H₄³⁺ as a square: a lower bound from the local energy of a combination of Slater functions

An electron moves around these fixed nuclei, with positions (x, y, z) in bohr:
  1: charge 1 at (2, 2, 0)
  2: charge 1 at (−2, 2, 0)
  3: charge 1 at (−2, −2, 0)
  4: charge 1 at (2, −2, 0)
E is the ground-state energy. In atomic units, without the constant repulsion between the nuclei, H = −∇²/2 + V, where V is the sum over the nuclei of −(charge)/(distance from the nucleus). Write Δ for ∇².
A variational calculation with many Gaussians gives E ≈ −1.2897 (computed). The task is to prove a lower bound without a basis set.

Terms that are alike share a coefficient, and are written as sums:
  Σ is over all the nuclei
  Σ_K is over the pairs (1, 2), (1, 4), (2, 3) and (3, 4), 4.0 apart
  Σ_L is over the pairs (1, 3) and (2, 4), 5.7 apart
  Σ_T is over the triples (1, 2, 3), (1, 4, 3), (2, 1, 4) and (2, 3, 4)
Inside a sum, a, b and d are the electron's distances from the first, second and third nucleus. So |∇a| = 1 and Δa = 2/a, and c = ∇a·∇b is the cosine of the angle between the directions to the two nuclei. Also r² = x² + y² + z².

For a positive function P, which may have cusps but no kink across a surface, the local energy of φ = P is
  W = Hφ/φ = V − ΔP/(2P).
For any state ψ, integration by parts gives ⟨ψ|H − W|ψ⟩ = ∫|∇ψ − ψ∇φ/φ|²/2 ≥ 0, so E ≥ inf W (Barta's inequality). If P is a linear combination of fixed functions, W ≥ a given bound is one linear constraint on the coefficients for each point, so the best bound comes from linear programs, and needs no integrals. Only a few constraints are active. Adding a multiple of f to P changes W at the rate ((V − W)f − Δf/2)/P. The sum of these rates, weighted by the active constraints' Lagrange multipliers, is the rate at which the best bound starts to change, so it gives the coefficient's sign. The exception is an f that outgrows P far away, as a negative coefficient would then make P negative. Limits are for ε → 0⁺. Where W diverges, the constraint is that its leading coefficient is not negative, and the rates are those of that coefficient. The rates use the printed coefficients. Multipliers and optimized values are only computed. The multipliers add up to 1, apart from those where W diverges, and negligible ones are left out. “Proved” means that P > 0 and W ≥ the bound were verified for all configurations by interval arithmetic on boxes, with 1/r as a coordinate far away, and with each pole bounded through its coefficient. Proved bounds are rounded down, and the gaps and their percentages come from the bounds and E as printed.

Far away, W tends to −k²/2 if P falls off as exp(−kr), so the bound can only approach E if k ≤ √(−2E) ≈ 1.61. Start with equal orbitals on all the nuclei, P = Σ(exp(−1.5a)). At a nucleus, W has a pole with coefficient 1.5/P minus the charge. For one nucleus of each kind:
  nucleus 1: P ≈ 1.005, coefficient 0.493
No pole is negative, and E ≥ −2.01 is proved, which leaves a gap of 0.72 to the computed E. W is lowest at (0, 0, 0), 2.8 from nuclei 1, 2, 3 and 4, which is constraint (1).

Each new term comes from a scan of simple ones, with exponents and constants sized from the variational calculation. Every candidate in turn is added, with all the coefficients roughly optimized, and is set aside if that fails or makes them very large. One of the rest is picked by how close its bound comes to the computed E, with a penalty for a long formula. The other candidates shown are sampled afterwards, favouring those that gain, but leaving out any that beat it or nearly tie. Pairs of the candidates shown are tried too, though some may be skipped. A pair is kept only if it looks clearly better than those tried that include the term picked and have no tiny coefficient. The search also tries dropping a term that it added earlier. These tries are reported only when they are adopted.

Round 1. About 50 candidates are tried for a term βf, including these:
  f = Σ(a³ exp(−1.5a)), Δf = Σ((12a − 12a² + 2.25a³) exp(−1.5a)). It outgrows P far away, so β ≥ 0.
  f = Σ_L((a + b) exp(−0.75a − 0.75b)), Δf = Σ_L((2/a + 2/b − 6 − 1.5a/b − 1.5b/a + 1.125a + 1.125b − 3c + 1.125ac + 1.125bc) exp(−0.75a − 0.75b)). It outgrows P far away, so β ≥ 0.
  f = Σ_T((a + b + d) exp(−0.5a − 0.5b − 0.5d)). It outgrows P far away, so β ≥ 0.
  f = Σ_K(exp(−a − b)), Δf = Σ_K((−2/a − 2/b + 2 + 2c) exp(−a − b)).
  f = Σ_K(exp(−1.5a − 0.75b) + exp(−0.75a − 1.5b)), Δf = Σ_K((−3/a − 1.5/b + 2.8125 + 2.25c) exp(−1.5a − 0.75b) + (−1.5/a − 3/b + 2.8125 + 2.25c) exp(−0.75a − 1.5b)).
  f = Σ(a² exp(−2a)), Δf = Σ((6 − 12a + 4a²) exp(−2a)).
  f = exp(−2√(10 + r²)), Δf = (4r²/(10 + r²) + 2r²/((10 + r²)√(10 + r²)) − 6/√(10 + r²)) exp(−2√(10 + r²)).
With all the coefficients optimized again:
  f | rate at (1) | best β | bound
  Σ(a³ exp(−1.5a)) | 19 | 0.078 | −1.64
  Σ_L((a + b) exp(−0.75a − 0.75b)) | 2.8 | 4.3 | −1.42
  Σ_T((a + b + d) exp(−0.5a − 0.5b − 0.5d)) | 7.9 | 0.90 | −1.40
  Σ_K(exp(−a − b)) | 0.073 | 5.3 | −1.88
  Σ_K(exp(−1.5a − 0.75b) + exp(−0.75a − 1.5b)) | −0.0039 | no gain (meaning under about 1% of what is left to gain)
  Σ(a² exp(−2a)) | 0.66 | 1.1 | −1.78
  exp(−2√(10 + r²)) | 0.048 | 200 | −1.69
Keep Σ_T((a + b + d) exp(−0.5a − 0.5b − 0.5d)), so that P = Σ(exp(−1.5a)) + β Σ_T((a + b + d) exp(−0.5a − 0.5b − 0.5d)).
With β = 0.9, E ≥ −1.397 is proved, which leaves a gap of 0.11.
At the optimum, the active constraint is:
  (1) (2, 1.1, 0), 0.90 from nucleus 1: multiplier 1

Round 2. About 45 candidates are tried for a term γf, including these:
  f = Σ_K((a − b) exp(−1.5a) + (b − a) exp(−1.5b)), Δf = Σ_K((2/a − 2/b − 6 + 3b/a + 2.25a − 2.25b + 3c) exp(−1.5a) + (−2/a + 2/b − 6 + 3a/b − 2.25a + 2.25b + 3c) exp(−1.5b)).
  f = Σ_L(ab exp(−a − b)), Δf = Σ_L((2a/b + 2b/a − 4a − 4b + 2c + 2ab − 2ac − 2bc + 2abc) exp(−a − b)).
  f = Σ(exp(−2a)), Δf = Σ((4 − 4/a) exp(−2a)).
  f = Σ_K((a² − b²) exp(−2a) + (b² − a²) exp(−2b)), Δf = Σ_K((−12a + 4b²/a + 4a² − 4b² + 8bc) exp(−2a) + (4a²/b − 12b − 4a² + 8ac + 4b²) exp(−2b)).
With all the coefficients optimized again:
  f | rate at (1) | best γ | bound
  Σ_K((a − b) exp(−1.5a) + (b − a) exp(−1.5b)) | 1.1 | 0.035 | −1.372
  Σ_L(ab exp(−a − b)) | −0.011 | −4.9 | −1.379
  Σ(exp(−2a)) | −0.082 | −0.38 | −1.353
  Σ_K((a² − b²) exp(−2a) + (b² − a²) exp(−2b)) | 6.6 | 0.0089 | −1.356
Keep Σ(exp(−2a)), so that P = Σ(exp(−1.5a)) + β Σ_T((a + b + d) exp(−0.5a − 0.5b − 0.5d)) + γ Σ(exp(−2a)).
With γ = −0.38 and β = 0.56, E ≥ −1.354 is proved, which leaves a gap of 0.064.
At the optimum, the active constraints are:
  (1) (2, 0.9, 0), 1.1 from nucleus 1: multiplier 0.67
  (2) (1.36, 1.36, 0), 0.91 from nucleus 1: multiplier 0.33
  (3) (2 + ε, 2, 0), on nucleus 1: the coefficient of 1/ε in W, multiplier 0.13

Round 3. About 45 candidates are tried for a term δf, including these:
  f = Σ_K(exp(−a − b)).
  f = Σ_K(exp(−1.5a − 0.75b) + exp(−0.75a − 1.5b)).
  f = Σ_K((a − b) exp(−1.5a) + (b − a) exp(−1.5b)).
  f = Σ_K(exp(−0.3a − 1.2b) + exp(−1.2a − 0.3b)), Δf = Σ_K((−0.6/a − 2.4/b + 0.09(17 + 8c)) exp(−0.3a − 1.2b) + (−2.4/a − 0.6/b + 0.09(17 + 8c)) exp(−1.2a − 0.3b)).
  f = Σ_L((a − b) exp(−1.5a) + (b − a) exp(−1.5b)), Δf = Σ_L((2/a − 2/b − 6 + 3b/a + 2.25a − 2.25b + 3c) exp(−1.5a) + (−2/a + 2/b − 6 + 3a/b − 2.25a + 2.25b + 3c) exp(−1.5b)).
With all the coefficients optimized again:
  f | rates at (1), (2), (3) | weighted sum | best δ | bound
  Σ_K(exp(−a − b)) | 0.039, 0.024, −0.00035 | 0.034 | 0.94 | −1.335
  Σ_K(exp(−1.5a − 0.75b) + exp(−0.75a − 1.5b)) | 0.054, 0.049, 0.060 | 0.060 | 0.47 | −1.336
  Σ_K((a − b) exp(−1.5a) + (b − a) exp(−1.5b)) | 2.0, 2.0, −7.5 | 1.0 | 0.033 | −1.333
  Σ_K(exp(−0.3a − 1.2b) + exp(−1.2a − 0.3b)) | 0.093, 0.12, 0.13 | 0.12 | 0.44 | −1.325
  Σ_L((a − b) exp(−1.5a) + (b − a) exp(−1.5b)) | 1.2, 1.4, −4.7 | 0.66 | 0.041 | −1.340
Keep Σ_K(exp(−0.3a − 1.2b) + exp(−1.2a − 0.3b)), so that P = Σ(exp(−1.5a)) + β Σ_T((a + b + d) exp(−0.5a − 0.5b − 0.5d)) + γ Σ(exp(−2a)) + δ Σ_K(exp(−0.3a − 1.2b) + exp(−1.2a − 0.3b)).
With δ = 0.4, γ = −0.38 and β = 0.78, E ≥ −1.326 is proved, which leaves a gap of 0.036.
At the optimum, the active constraints are:
  (1) (3.7, 1.4, 0), 1.8 from nucleus 1: multiplier 1
  (2) (2 + ε, 2, 0), on nucleus 1: the coefficient of 1/ε in W, multiplier 0.15

Round 4. So far k = 1.5. Try other values in P = Σ(exp(−ka)) + β Σ_T((a + b + d) exp(−ka/3 − kb/3 − kd/3)) + γ Σ(exp(−2a)) + δ Σ_K(exp(−0.8ka − 0.2kb) + exp(−0.2ka − 0.8kb)), with k/3 rounded up to two digits, optimizing the coefficients for each:
  k = 1.1: set aside (meaning that the optimization failed, or made a coefficient far larger)
  k = 1.2: −1.366
  k = 1.3: set aside
  k = 1.5: −1.325
  k = 1.6: −1.399
So k stays at 1.5.

Round 5. About 45 candidates are tried for a term ηf, including these:
  f = Σ_K(ab exp(−0.75a − 0.75b)), Δf = Σ_K((2a/b + 2b/a − 3a − 3b + 2c + 1.125ab − 1.5ac − 1.5bc + 1.125abc) exp(−0.75a − 0.75b)). It outgrows P far away, so η ≥ 0.
  f = Σ(exp(−4a)), Δf = Σ((16 − 8/a) exp(−4a)).
  f = exp(−2√(10 + r²)).
  f = Σ_K(exp(−1.5b)/(2 + a) + exp(−1.5a)/(2 + b)), Δf = Σ_K((−3/(a(2 + b)) + 2.25/(2 + b) − 2/(b(2 + b)²) + 3c/(2 + b)² + 2/(2 + b)³) exp(−1.5a) + (−3/(b(2 + a)) + 2.25/(2 + a) − 2/(a(2 + a)²) + 3c/(2 + a)² + 2/(2 + a)³) exp(−1.5b)).
  f = Σ_L(exp(−0.75a − 0.75b)/(a + b)), Δf = Σ_L((−1.5/(a(a + b)) − 1.5/(b(a + b)) + 1.125(1 + c)/(a + b) − 2/(a(a + b)²) − 2/(b(a + b)²) + 3(1 + c)/(a + b)² + 4(1 + c)/(a + b)³) exp(−0.75a − 0.75b)).
  f = Σ_K(b² exp(−1.5a) + a² exp(−1.5b)), Δf = Σ_K((6 − 3b²/a + 2.25b² − 6bc) exp(−1.5a) + (6 − 3a²/b + 2.25a² − 6ac) exp(−1.5b)). It outgrows P far away, so η ≥ 0.
With all the coefficients optimized again:
  f | rates at (1), (2) | weighted sum | best η | bound
  Σ_K(ab exp(−0.75a − 0.75b)) | 0.36, −0.38 | 0.30 | 0.12 | −1.316
  Σ(exp(−4a)) | −0.027, 2.7 | 0.38 | 0.067 | −1.313
  exp(−2√(10 + r²)) | −0.00015, −0.00018 | −0.00018 | −33 | −1.320
  Σ_K(exp(−1.5b)/(2 + a) + exp(−1.5a)/(2 + b)) | −0.032, 0.15 | −0.0095 | −3.4 | −1.304
  Σ_L(exp(−0.75a − 0.75b)/(a + b)) | −0.00089, −0.00045 | −0.00096 | −5.2 | −1.322
  Σ_K(b² exp(−1.5a) + a² exp(−1.5b)) | 2.7, 14 | 4.8 | 0.0020 | −1.321
Keep Σ_K(exp(−1.5b)/(2 + a) + exp(−1.5a)/(2 + b)), so that P = Σ(exp(−1.5a)) + β Σ_T((a + b + d) exp(−0.5a − 0.5b − 0.5d)) + γ Σ(exp(−2a)) + δ Σ_K(exp(−0.3a − 1.2b) + exp(−1.2a − 0.3b)) + η Σ_K(exp(−1.5b)/(2 + a) + exp(−1.5a)/(2 + b)).
With η = −3.4, δ = 1.57, γ = −0.013 and β = 0.43, E ≥ −1.3043 is proved, which leaves a gap of 0.015.
At the optimum, the active constraints are:
  (1) (3.2, 3.2, 1.3), 2.1 from nucleus 1: multiplier 0.47
  (2) (1, 1, 0), 1.4 from nucleus 1: multiplier 0.44
  (3) (1.8, 1.8, 0), 0.28 from nucleus 1: multiplier 0.09

Round 6. The term Σ(exp(−2a)) now adds little, as the others alone can reach −1.3040.
Drop it, so that P = Σ(exp(−1.5a)) + β Σ_T((a + b + d) exp(−0.5a − 0.5b − 0.5d)) + δ Σ_K(exp(−0.3a − 1.2b) + exp(−1.2a − 0.3b)) + η Σ_K(exp(−1.5b)/(2 + a) + exp(−1.5a)/(2 + b)).
With η = −3.48, δ = 1.6 and β = 0.43, E ≥ −1.3043 is proved, which leaves a gap of 0.015.
At the optimum, the active constraints are:
  (1) (3.2, 3.2, 1.2), 2.1 from nucleus 1: multiplier 0.49
  (2) (0.7, 0.7, 0), 1.8 from nucleus 1: multiplier 0.28
  (3) (1.66, 1.66, 0), 0.48 from nucleus 1: multiplier 0.21
  (4) (0, 0, 0), 2.8 from nuclei 1, 2, 3 and 4: multiplier 0.02

Round 7. About 45 candidates are tried for a term γf, including these:
  f = Σ_K(exp(−1.5a − 0.75b) + exp(−0.75a − 1.5b)).
  f = Σ(exp(−2a)).
  f = Σ_L(exp(−0.75a − 0.75b)/(a + b)).
  f = Σ_L(exp(−1.5a − 0.75b) + exp(−0.75a − 1.5b)), Δf = Σ_L((−3/a − 1.5/b + 2.8125 + 2.25c) exp(−1.5a − 0.75b) + (−1.5/a − 3/b + 2.8125 + 2.25c) exp(−0.75a − 1.5b)).
With all the coefficients optimized again:
  f | rates at (1), (2), (3), (4) | weighted sum | best γ | bound
  Σ_K(exp(−1.5a − 0.75b) + exp(−0.75a − 1.5b)) | −0.025, −0.015, 0.10, −0.027 | 0.0040 | 0.24 | −1.3036
  Σ(exp(−2a)) | −0.15, −0.090, 0.36, −0.053 | −0.024 | −0.012 | −1.3039
  Σ_L(exp(−0.75a − 0.75b)/(a + b)) | −0.00077, 0.0049, 0.00086, 0.0075 | 0.0013 | 3.4 | −1.3009
  Σ_L(exp(−1.5a − 0.75b) + exp(−0.75a − 1.5b)) | −0.0031, 0.0062, 0.020, 0.0076 | 0.0046 | 1.8 | −1.2982
Keep Σ_L(exp(−1.5a − 0.75b) + exp(−0.75a − 1.5b)), so that P = Σ(exp(−1.5a)) + β Σ_T((a + b + d) exp(−0.5a − 0.5b − 0.5d)) + δ Σ_K(exp(−0.3a − 1.2b) + exp(−1.2a − 0.3b)) + η Σ_K(exp(−1.5b)/(2 + a) + exp(−1.5a)/(2 + b)) + γ Σ_L(exp(−1.5a − 0.75b) + exp(−0.75a − 1.5b)).
With γ = 2, η = −3.54, δ = 1.374 and β = 0.341, E ≥ −1.2984 is proved, which leaves a gap of 0.0087.

In all, P = Σ(exp(−1.5a)) + 0.341 Σ_T((a + b + d) exp(−0.5a − 0.5b − 0.5d)) + 1.374 Σ_K(exp(−0.3a − 1.2b) + exp(−1.2a − 0.3b)) − 3.54 Σ_K(exp(−1.5b)/(2 + a) + exp(−1.5a)/(2 + b)) + 2 Σ_L(exp(−1.5a − 0.75b) + exp(−0.75a − 1.5b))
gives E ≥ −1.2984. The gap is 0.67% of the binding energy, −E.